Temple and Schur bounds for Cu₄ as a square

All 4 sites are Cu²⁺ (s = 1/2). H = Σ J Sᵢ·Sⱼ over 4 bonds (model values, cm⁻¹):
J = 100 on 3–4
J = 24 on 1–4
J = 20 on 1–2
J = 18 on 2–3
Bound E(S), the lowest energy of total spin S, and find the ground state's spin.

Bounds are rounded outwards (lower ones down, upper ones up), and the terms of Schur's sum are rounded up. Errors and differences come from the printed numbers.

With S(…) summing spins, H is H₀ = 20 S₁·S₂ + 100 S₃·S₄ plus V = 24 S₁·S₄ + 18 S₂·S₃. If S(1,2) and S(3,4) have spins a and b, H₀ has Kambe's levels ε = 10 a(a+1) + 50 b(b+1) − 90. Piece by piece,
  24 S₁·S₄ ≥ −24×(1/2)×(1/2 + 1) = −18
  18 S₂·S₃ ≥ −18×(1/2)×(1/2 + 1) = −13.5
So V ≥ −18 − 13.5 = −31.5.

By Weyl, a sector's nth level is at least its nth ε − 31.5; ρ is this bound for n = 2. Its first Kambe state has ⟨H⟩ = η ≥ E, where each bond of V adds J × projection factors × the dot product of the groups it joins. V's squared elements w to other states follow from 6j symbols, and only nonzero ones are listed. Temple gives E ≥ η − Σw/(ρ − η) if η < ρ. The Schur complement gives E ≥ L if L < ρ and Σ w/(ε − 31.5 − L) ≤ η − L.

S = 1, 3 multiplets: (a, b) = (1, 0) at ε = −70, (0, 1) at 10, (1, 1) at 30.
  η = −70 + 0 + 0 = −70, and ρ = −21.5.
  To (0, 1) at 10: w = (24 + 18)²×1/16 = 110.25
  To (1, 1) at 30: w = (24 − 18)²×1/8 = 4.5
  Temple: E ≥ −70 − 114.75/48.5 ≥ −72.37.
  Schur: L = −72.24 works, as 110.25/50.74 + 4.5/70.74 ≤ 2.17285 + 0.06362 = 2.23647 ≤ 2.24.

S = 0, 2 multiplets: (a, b) = (0, 0) at ε = −90, (1, 1) at 30.
  η = −90 + 0 + 0 = −90, and ρ = −1.5.
  To (1, 1) at 30: w = (24 + 18)²×3/16 = 330.75
  Temple: E ≥ −90 − 330.75/88.5 ≥ −93.74.
  Schur: L = −93.6 works, as 330.75/92.1 ≤ 3.592 ≤ 3.6.

Diagonalization certifies −71.4173 ≤ E(1) ≤ −71.4172. Errors from that upper end, relative to η − E ≈ −70 + 71.4172 = 1.4172, with Schur and Ritz keeping the lowest Kambe states exactly:
  Weyl: ≥ −101.5 (2123%)
  Temple: ≥ −72.37 (67%)
  1 state: ≥ −72.24 (58%), ≤ −70 (100%)
  2 states: ≥ −71.436 (1.3%), ≤ −71.355 (4.4%)
Second-order perturbation theory, −70 − 110.25/80 − 4.5/100 ≈ −71.4231, is too low by 0.42% of η − E.

For other spins Weyl gives E(2) ≥ −1.5 from (1, 1). So S = 0 is lowest, by between −71.4173 + 90 = 18.5827 and −71.4172 + 93.6 = 22.1828 cm⁻¹.